Blume–Emery–Griffiths model on the bcc lattice, with J₁, J₂, J₄, K₁, h and D

The infinite bcc lattice consists of the integer points (x, y, z) with all three coordinates even or all odd, with metric R² = x² + y² + z². Each site has a spin S = 0 or ±1, and H = Σ J SᵢSⱼ + Σ K Sᵢ²Sⱼ² + Σ D Sᵢ² − Σ h Sᵢ, counting each pair once, with couplings labelled by symmetry class.

class | R² | example | pairs per site
1 | 3 | (0,0,0) to (1,1,1) | 4
2 | 4 | (0,0,0) to (2,0,0) | 3
4 | 11 | (0,0,0) to (3,1,1) | 12

Bound the ground-state energy per site, E₀, for (J₁, J₂, J₄, K₁, h, D) = (6, 3, 2, 4, 41, 14), (3, 2, 1, 2, 74, 2) and (6, −5, −2, 1, 11, 22).

With spatial averages M = ⟨S⟩, Q = ⟨S²⟩, C = ⟨SᵢSⱼ⟩ and X = ⟨Sᵢ²Sⱼ²⟩, the energy per site is E = 4J₁C₁ + 3J₂C₂ + 12J₄C₄ + 4K₁X₁ − hM + DQ. An inequality that holds in every state of a small cluster can be averaged over all the cluster's symmetry images. That makes it a linear constraint on these moments in any configuration, periodic or not. Below, a, b, c, … are the values on a cluster's sites, in order, and brackets give the classes of their pairs. Each step adds a constraint that the last optimum violates, and minimizes E again. The steps were picked from a wider search, with the final certificate known.

For (6, 3, 2, 4, 41, 14), E = −41M + 14Q + 24C₁ + 9C₂ + 24C₄ + 16X₁. Term by term, E ≥ −98 at the moments (M, Q, C₁, C₂, C₄, X₁) = (1, 0, −1, −1, −1, 0).
On the site a (0,0,0), the integer N = a has ⟨N⟩ = M and ⟨N²⟩ = Q, so N(N−1) ≥ 0 gives L₁ = −M + Q ≥ 0. It was −1 at the last optimum; now linear programming gives E ≥ −84 at (1, 1, −1, −1, −1, 0).
On (0,0,0), (3,1,1) [in class 4], (a+b)(a+b−1) ≥ 0 gives L₂ = −M + Q + C₄ ≥ 0. It was −1; now E ≥ −60 at (1, 1, −1, −1, 0, 0).
On (0,0,0), (1,1,1) [in class 1], (a+b)(a+b−1) ≥ 0 gives L₃ = −M + Q + C₁ ≥ 0. It was −1; now E ≥ −43 at (0, 1, −1, −1, −1, 0).
On the sites of L₃, −a² − b² + a²b² ≥ −1 in all 3² states, so L₄ = 1 − 2Q + X₁ ≥ 0. It was −1; now E ≥ −59/2 at (−1/2, 1/2, −1, −1, −1, 0).
On the sites of L₃, ab + a²b² ≥ 0 in all 3² states, so L₅ = C₁ + X₁ ≥ 0. It was −1; now E ≥ −27 at (0, 1, −1, −1, −1, 1).
On the triangle a (0,0,0), b (0,2,0), c (3,1,1) [ab in class 2; ac, bc in 4], −a − b − 2c + 2c² + ab + 2ac + 2bc ≥ −1 in all 3³ states, so L₆ = 1 − 4M + 2Q + C₂ + 4C₄ ≥ 0. It was −2; now E ≥ −33/2 at (1/2, 1/2, 0, −1, 1/4, 0).
On (0,0,0), (2,0,0) [in class 2], (a+b)(a+b−1) ≥ 0 gives L₇ = −M + Q + C₂ ≥ 0. It was −1; now E ≥ −15 at (0, 1, −1, −1, −1/2, 1).
On (0,0,0), (2,0,0), (1,1,1) [ac, bc in 1; ab in 2], −2a − 2b − 3c + c² + 2ab + 3ac + 3bc + a²c² + b²c² ≥ −2 in all 3³ states, so L₈ = 2 − 7M + Q + 6C₁ + 2C₂ + 2X₁ ≥ 0. It was −3; now E ≥ −45/4 at (1/4, 3/4, −1/2, 1/2, −1/2, 1/2).
The certificate is E + 45/4 = 6L₂ + (5/4)L₃ + (9/4)L₄ + (37/4)L₅ + (9/2)L₆ + (9/4)L₈, in which no term is negative. From above, a search of periodic cells suggests S = −1 where x + y + z ≡ 0 mod 4; S = 0 for 2; otherwise S = +1 (4-site cell). Per cell SᵢSⱼ sums to −8 over 16, 6 over 12 and −24 over 48 pairs, which matches the optimum, so E₀ = −45/4.
Relative to the ordering energy (a uniformly random configuration’s energy minus this one’s), 148/9 + 45/4 = 997/36, the gap went 313%, 263%, 176%, 115%, 66%, 57%, 19%, 14%, 0, and dropping one constraint reopens it to 2.7% (L₂), 0.64% (L₃), 6.8% (L₄), 33% (L₅), 24% (L₆) or 14% (L₈). The simpler choice of S = −1 where x ≡ 0 mod 2; otherwise S = +1 (2-site cell) has moments (0, 1, −1, 1, −1, 1), so the certificate's nonzero term is L₈ = 1, and it lies (9/4)·1 = 9/4 above the lower bound.

For (3, 2, 1, 2, 74, 2), E = −74M + 2Q + 12C₁ + 6C₂ + 12C₄ + 8X₁. With L₁ to L₈, E ≥ −58 at (1, 1, 0, 1, 0, 1).
On the sites of L₃, (a+b−1)(a+b−2) ≥ 0 gives L₉ = 1 − 3M + Q + C₁ ≥ 0. It was −1; now E ≥ −49 at (1, 1, 1, 0, 1/4, 1).
On the sites of L₂, (a+b−1)(a+b−2) ≥ 0 gives L₁₀ = 1 − 3M + Q + C₄ ≥ 0. It was −3/4; now E ≥ −536/13 at (9/13, 1, 1/13, −4/13, 1/13, 1).
On the sites of L₇, (a+b−1)(a+b−2) ≥ 0 gives L₁₁ = 1 − 3M + Q + C₂ ≥ 0. It was −5/13; now E ≥ −674/17 at (11/17, 1, −1/17, −1/17, −1/17, 1).
On the sites of L₂, −a − b + ab ≥ −1 in all 3² states, so L₁₂ = 1 − 2M + C₄ ≥ 0. It was −6/17; now E ≥ −250/7 at (4/7, 4/7, 1/7, 1/7, 1/7, 1/7).
On the sites of L₈, (a+b+c−1)(a+b+c−2) ≥ 0 gives L₁₃ = 2 − 9M + 3Q + 4C₁ + 2C₂ ≥ 0. It was −4/7; now E ≥ −106/3 at (2/3, 2/3, 1/3, 1/3, 1/3, 1/3).
On the tetrahedron a (3,1,−1), b (0,0,0), c (0,2,0), d (3,1,1) [ad, bc in 2; ab, ac, bd, cd in 4], N = a+b+c+d has ⟨N⟩ = 4M and ⟨N²⟩ = 4Q + 4C₂ + 8C₄, so (N−2)(N−3) ≥ 0 gives L₁₄ = 3 − 10M + 2Q + 2C₂ + 4C₄ ≥ 0. It was −1/3; now E ≥ −35 at (3/4, 3/4, 1/2, 1/2, 1/2, 1/2).
The certificate is E + 35 = 8L₄ + 12L₉ + 4L₁₁ + 8L₁₂ + L₁₄. Take S = 0 where x + y + z ≡ 0 mod 4; otherwise S = +1 (4-site cell). Per cell SᵢSⱼ sums to 8 over 16, 6 over 12 and 24 over 48 pairs, which matches the optimum, so E₀ = −35.
Relative to the ordering energy, 44/9 + 35 = 359/9, the gap went 58%, 35%, 16%, 12%, 1.8%, 0.84%, 0, and dropping one constraint reopens it to 20% (L₄), 13% (L₉), 5.0% (L₁₁), 2.5% (L₁₂) or 0.84% (L₁₄). For general couplings the multipliers are 8K₁ + D − 4J₁ − 3J₂ on L₁, 4K₁ on L₄, 4J₁ on L₉, (h − 8J₁ − 24J₄ − 8K₁ − D)/2 on L₁₁, h − 8J₁ − 6J₂ − 12J₄ − 8K₁ − D on L₁₂ and (8J₁ + 6J₂ + 24J₄ + 8K₁ − h + D)/4 on L₁₄. Varying K₁ alone, the proof holds for 2 ≤ K₁ ≤ 3. Above 3 the structure is beaten by S = +1 where x ≡ 0 mod 2; otherwise S = 0 (2-site cell), with moments (1/2, 1/2, 0, 1/2, 0, 0).

For (6, −5, −2, 1, 11, 22), E = −11M + 22Q + 24C₁ − 15C₂ − 24C₄ + 4X₁. With L₁ to L₁₄, E ≥ −48 at (−1, 0, −1, 1, 1, 1).
On the sites of L₇, (a−b)(a−b−1) ≥ 0 gives L₁₅ = Q − C₂ ≥ 0. It was −1; now E ≥ −37 at (0, 1, −1, 1, 1, 1).
On a (0,0,0), b (2,0,0), c (0,2,0), d (−1,−1,1), e (1,1,1) [ad, ae, be, ce in 1; ab, ac in 2; bc, de in a further class 3, with R² = 8; bd, cd in 4], N = b+c+e−a−d has ⟨N⟩ = M and ⟨N²⟩ = 5Q + 4C₁ − 4C₂ − 4C₄, so N(N−1) ≥ 0 gives L₁₆ = −M + 5Q + 4C₁ − 4C₂ − 4C₄ ≥ 0. It was −7; now E ≥ −223/25 at (3/25, 3/5, −1/5, −12/25, 1, 1/5).
On a (0,0,0), b (2,0,0), c (0,2,0), d (2,2,0), e (1,−1,1), f (−1,1,1), g (1,1,1), k (1,1,3), add these lines, whose means follow the arrows:
  4k − (d + e + f) − 2(b + c) − 3a − 4g → −10M
  2(g² + k²) + a² + b² + c² + d² + e² + f² → 10Q
  2(ag + bg + cg + dg) + ae + af + be + cf → 12C₁
  ab + ac + bd + cd − 4gk → 0, in class 2
  −(bf + ce + de + df) − 2(ak + bk + ck + dk) → −12C₄
Over 3⁸ states the least sum is −2, so L₁₇ = 1 − 5M + 5Q + 6C₁ − 6C₄ ≥ 0. It was −19/5; now E ≥ −15/4 at (−1/2, 1/2, 0, −1/4, 1, 0).
On a (0,0,0), b (2,0,0), c (0,2,0), d (−1,−1,1), e (1,1,1), add:
  4(a² + d²) + 2(b² + c²) → 12Q
  8ad + 3(be + ce) − 4ae → 10C₁
  −6(ab + ac) → −12C₂
  −6(bd + cd) → −12C₄
  b²e² + c²e² → 2X₁
  4bc − 4de → 0, in class 3
Over 3⁵ states the least sum is 0, so L₁₈ = 6Q + 5C₁ − 6C₂ − 6C₄ + X₁ ≥ 0. It was −3/2; now E ≥ −173/52 at (49/104, 57/104, −1/52, 35/104, 11/52, 5/52).
On a (1,1,−1), b (0,0,0), c (2,0,0), d (0,2,0), e (2,2,0), f (1,−1,1), g (1,1,1), k (0,0,2), l (2,0,2), add:
  −(a + b + c + f) − 2(d + e + g + k + l) → −14M
  −(a² + b² + c² + f²) − 2g² → −6Q
  ab + ac + ad + ae + bf + cf + dg + eg + fk + fl + gk + gl → 12C₁
  2(de + kl) → 4C₂
  −2(ak + al + df + ef) → −8C₄
  a²b² + a²c² + a²d² + a²e² + b²f² + c²f² + d²g² + e²g² + f²k² + f²l² + g²k² + g²l² → 12X₁
Over 3⁹ states the least sum is −8, so L₁₉ = 4 − 7M − 3Q + 6C₁ + 2C₂ − 4C₄ + 6X₁ ≥ 0. It was −17/26; now E ≥ −3 at (5/8, 5/8, 1/4, 11/24, 5/12, 1/4).
The certificate is E + 3 = (5/2)L₁₆ + L₁₇ + L₁₈ + (1/2)L₁₉. Take S = +1 where 3x − z ≡ 0, 2 mod 8; otherwise S = 0 (4-site cell). Per cell SᵢSⱼ sums to 2 over 16, 4 over 12 and 14 over 48 pairs, and the moments are (1/2, 1/2, 1/8, 1/3, 7/24, 1/8), so E₀ = −3.
Relative to the ordering energy, 148/9 + 3 = 175/9, the gap went 231%, 175%, 30%, 3.9%, 1.7%, 0, and dropping one constraint reopens it to 2.1% (L₁₆), 24% (L₁₇), 3.9% (L₁₈) or 1.7% (L₁₉). The simpler choice of S = 0 where z ≡ 0 mod 3; otherwise S = +1 (3-site cell) has moments (2/3, 2/3, 1/3, 5/9, 4/9, 1/3), so the certificate's nonzero terms are L₁₇ = 1/3 and L₁₉ = 2/3, and it lies 1/3 + (1/2)·(2/3) = 2/3 above the lower bound.

The searches whose results were kept took 2 s.